A Delsarte–Yudin test of a cyclic code of length 31 and dimension 11 over GF(2) as a ground state of exp(−4r²) on S³⁰

N = 2048 classical particles lie on the unit sphere in ℝ³¹, and r is the chord between two. The energy E sums exp(−4r²) over all 2096128 pairs, and E₀ is its minimum. The candidate is the sequences of length 31 over GF(2) that obey the linear recurrence with characteristic polynomial z¹¹ + z¹⁰ + z⁹ + z⁶ + z⁵ + 1, with each symbol replaced by ±1 and the whole vector normalized.

Bounds are rounded outwards (lower ones down, upper ones up). Unlike other decimals, differences from a bound (also as percentages) use its printed value.

Words that differ in w places have the inner product 1 − (2/31)w. The code is linear, and listing it gives each word's partners as 186 at w = 11, 310 at w = 12, 527 at w = 15, 527 at w = 16, 310 at w = 19, 186 at w = 20, 1 at w = 31.

With t = x·y = 1 − r²/2, a pair has f(t) = exp(8t − 8). The zonal polynomials of S³⁰ are P₁ = t, P₂ = (31t² − 1)/30, P₃ = (11t³ − t)/10, P₄ = (385t⁴ − 66t² + 1)/320, P₅ = (259t⁵ − 70t³ + 3t)/192, P₆ = (3367t⁶ − 1295t⁴ + 105t² − 1)/2176, … Decimals are calculated from unrounded values, and then rounded.
t | partners n | f | P₂ | P₃ | P₄ | P₅
−1 | 1 | 1.1254×10⁻⁷ | 1 | −1 | 1 | −1
−9/31 | 186 | 3.2882×10⁻⁵ | 5/93 | 63/29791 | −5275/923521 | 0.0016029
−7/31 | 310 | 5.5095×10⁻⁵ | 3/155 | 1477/148955 | −0.0042635 | −0.00012250
−1/31 | 527 | 0.00025916 | −1/31 | 95/29791 | 2689/923521 | −0.00049184
1/31 | 527 | 0.00043423 | −1/31 | −95/29791 | 2689/923521 | 0.00049184
7/31 | 310 | 0.0020426 | 3/155 | −1477/148955 | −0.0042635 | 3507/28629151
9/31 | 186 | 0.0034224 | 5/93 | −63/29791 | −5275/923521 | −0.0016029
So E/N = ½ Σ n f = 0.82919. The candidate's structure factors S_k = 1 + Σ n P_k are S₁ = 0, S₂ = 0, S₃ = 0, S₄ = 8960/29791, S₅ = 0, S₆ = 2.0902, so it's a 3-design. Any configuration's S_k are sums of squares, and for h = Σ c_k P_k,
2E/N = 2048c₀ − h(1) + Σ n (f − h) + Σ_(k≥1) c_k S_k.
A bound needs h ≤ f and c₁, c₂, … ≥ 0.

In an ideal 5-design, the 2047 partners would have Σt = −1, Σt² = 2017/31, Σt³ = −1, Σt⁴ = 1707/341, Σt⁵ = −1. Gauss quadrature puts them at the roots of 16731t³ + 5115t² − 1211t − 155, that is at −0.4248, −0.0997, 0.2188, with weights 98.18, 1210.87, 737.95. Let h touch f nearby. The divided differences of f at −3/7, −3/7, −1/10, −1/10, 2/9, 2/9 are
order 0: 1.0880×10⁻⁵, 1.0880×10⁻⁵, 0.00015073, 0.00015073, 0.0019848, 0.0019848
order 1: 8.7041×10⁻⁵, 0.00042564, 0.0012059, 0.005692, 0.015879
order 2: 0.0010305, 0.0023746, 0.013923, 0.031614
order 3: 0.0040907, 0.017744, 0.054903
order 4: 0.02098, 0.057098
order 5: 0.055498
Newton's products expand as
t + 3/7 = 3/7 + P₁
(t + 3/7)² = 328/1519 + (6/7) P₁ + (30/31) P₂
(t + 3/7)²(t + 1/10) = 374/7595 + (971/2695) P₁ + (201/217) P₂ + (10/11) P₃
(t + 3/7)²(t + 1/10)² = 6912/417725 + (3811/26950) P₁ + (7887/15190) P₂ + (74/77) P₃ + (64/77) P₄
(t + 3/7)²(t + 1/10)²(t − 2/9) = 739/835450 + (2012/121275) P₁ + (338/3255) P₂ + (653417/1794870) P₃ + (16832/24255) P₄ + (192/259) P₅
So h = 0.00086839 + 0.0063317 P₁ + 0.021443 P₂ + 0.044085 P₃ + 0.055951 P₄ + 0.041141 P₅. The slack f − h = (t + 3/7)²(t + 1/10)²(t − 2/9)² f⁽⁶⁾(ξ)/720 is nonnegative, like every derivative of f. Hence E₀/N ≥ (2048c₀ − h(1))/2 ≈ (2048 × 0.00086839 − 0.16982)/2, and
0.8043 ≤ E₀/N ≤ 0.8292.

These bounds differ by 0.0249, which is 23% of the 0.106 saved over random positions. Of the slack, 26.7% comes from t = −1, 3.9% from t = −9/31, 4.9% from t = −7/31, 3.7% from t = −1/31, 11.4% from t = 1/31, under 0.1% from t = 7/31, 15.6% from t = 9/31 and 33.8% from S₄.

Lower degrees give 0.34 (degree 1, contacts at −0.0005), 0.42 (degree 2, contacts at −1, 0.031), 0.737 (degree 3, contacts at −0.186, 0.171) and 0.773 (degree 4, contacts at −1, −0.159, 0.191).